A particle in a polyiamond of 24 triangles

·· ·· ·· ▼A ▲B ·· ▲C ·· ··
▼D ▲E ▼F ▲G ▼H ▲I ▼J ▲K ▼L
▲M ▼N ▲O ▼P ▲Q ▼R ▲S ▼T ▲U
·· ·· ▼V ▲W ▼X ·· ·· ·· ··

These equilateral triangles of side 1 are joined along their common edges. Bound the lowest eigenvalue λ₁ of the continuum −∇² with hard walls. How much must be known about the higher levels?

Bounds are rounded outwards (lower ones down, upper ones up), and the tabulated levels μ are rounded down and Ritz values up. Gaps come from the printed bounds.

The area is 6√3, so Faber–Krahn gives λ₁ ≥ 1.748. Along the three lattice directions, chord lengths ℓ are at most (5, 4, 3) in I, J, Q and R; (5, 3, 3) in G, H, O and P; (5, 3, 2) in E, F, K, N, S and T. Each chord costs at least π²/ℓ², |∇ψ|² is 2/3 of the three squared derivatives' sum, and no triangle, listed or not, has a smaller Σ1/ℓ² than the first, so λ₁ ≥ (2π²/3)(1/25 + 1/16 + 1/9) ≥ 1.405.

Crouzeix–Raviart functions are linear on each triangle and match only at edge midpoints. Their lowest level μ obeys μu = 16u − 4s, where s sums u over the other edges of an edge's two triangles. By Collatz–Wielandt, the largest s/u for any positive u on the 27 inner edges bounds μ from below:

edge | u | s | s/u ≤
AB | 15 | 52 | 3.467
BH | 52 | 15 + 81 + 83 = 179 | 3.443
CJ | 35 | 72 + 49 = 121 | 3.458
DE | 21 | 34 + 39 = 73 | 3.477
EF | 34 | 21 + 39 + 58 = 118 | 3.471
EN | 39 | 21 + 34 + 27 + 54 = 136 | 3.488
FG | 58 | 34 + 81 + 87 = 202 | 3.483
GH | 81 | 52 + 58 + 87 + 83 = 280 | 3.457
GP | 87 | 58 + 81 + 78 + 86 = 303 | 3.483
HI | 83 | 52 + 81 + 72 + 84 = 289 | 3.482
IJ | 72 | 35 + 83 + 84 + 49 = 251 | 3.487
IR | 84 | 83 + 72 + 81 + 57 = 293 | 3.489
JK | 49 | 35 + 72 + 25 + 37 = 169 | 3.449
KL | 25 | 49 + 37 = 86 | 3.440
KT | 37 | 49 + 25 + 33 + 21 = 128 | 3.460
MN | 27 | 39 + 54 = 93 | 3.445
NO | 54 | 39 + 27 + 78 + 44 = 188 | 3.482
OP | 78 | 87 + 54 + 44 + 86 = 271 | 3.475
OV | 44 | 54 + 78 + 19 = 151 | 3.432
PQ | 86 | 87 + 78 + 81 + 54 = 300 | 3.489
QR | 81 | 84 + 86 + 54 + 57 = 281 | 3.470
QX | 54 | 86 + 81 + 21 = 188 | 3.482
RS | 57 | 84 + 81 + 33 = 198 | 3.474
ST | 33 | 37 + 57 + 21 = 115 | 3.485
TU | 21 | 37 + 33 = 70 | 3.334
VW | 19 | 44 + 21 = 65 | 3.422
WX | 21 | 54 + 19 = 73 | 3.477

So μ ≥ 16 − 4×150/43 = 88/43, from PQ. Liu's bound 1/λ₁ ≤ 1/μ + (0.1893h)² allows for what such functions miss on triangles of side h. With h = 1 it gives λ₁ ≥ 1.906. From above, take a continuous piecewise linear ψ with these values on the lattice with h = 1/2, where dots lie on the wall:

             ·   ·   ·       ·
               ·   1   ·   ·   ·
 ·   ·   ·   ·   ·   5   ·   3   ·   ·   ·
   ·   3   7  11  13  12   9   6   2   ·
     ·   8  15  19  19  15  10   5   ·
   ·   4  11  18  19  15   9   5   2   ·
 ·   ·   ·  10  14  11   ·   ·   ·   ·   ·
           ·   6   6   ·
             ·   ·   ·

With Σψ² = 3655 and Σψψ′ = 9087 over neighbouring pairs, λ₁ ≤ 32(10965 − 9087)/(10965 + 9087) ≤ 2.998. On finer meshes, the same two methods give:

h | edges | μ | lower | upper | gap/upper | time
1/2 | 126 | 2.4597 | 2.406 | 2.992 | 20% | 10 ms
1/4 | 540 | 2.594 | 2.579 | 2.784 | 7.4% | 20 ms
1/8 | 2232 | 2.645 | 2.641 | 2.717 | 2.8% | 40 ms
1/16 | 9072 | 2.665 | 2.664 | 2.694 | 1.1% | 0.3 s (also bounding λ₂ to λ₅)

The finest mesh also proves λ₂ ≥ ρ = 4.69. For a normalized trial state u of energy Λ < ρ and a field σ with div σ = −Λu, let η² = ∫|σ − ∇u|². Lehmann–Goerisch gives 1/λ₁ ≤ 1/Λ + ρη²/(Λ²(ρ − Λ)).

degree | triangles | η² | lower | upper Λ | gap/upper | time
2 | 96 | 0.051 | 2.59 | 2.715 | 4.6% | 10 ms
4 | 96 | 0.0125 | 2.657 | 2.6865 | 1.1% | 10 ms
2 | 228, graded | 0.00754 | 2.667 | 2.6855 | 0.69% | 10 ms
4 | 360, graded | 6.01×10⁻⁵ | 2.67860 | 2.67875 | 0.0056% | 50 ms

Keep degree 4 without grading, whose lowest Ritz values are 2.687, 4.726, 7.466 and 7.762. With n states, ρ must bound level n + 1 and exceed the n-th of these.

n | source of ρ | ρ | λ₁ ≥ | gap/2.687
1 | two equal discs (Krahn–Szegő) | 3.49 | 2.633 | 2.0%
1 | h = 1/2 | 4.20 | 2.652 | 1.3%
1 | h = 1/4 | 4.54 | 2.656 | 1.2%
1 | h = 1/16 | 4.69 | 2.657 | 1.1%
2 | h = 1/16 | 7.43 | 2.667 | 0.74%
4 | h = 1/16 | 11.3 | 2.670 | 0.63%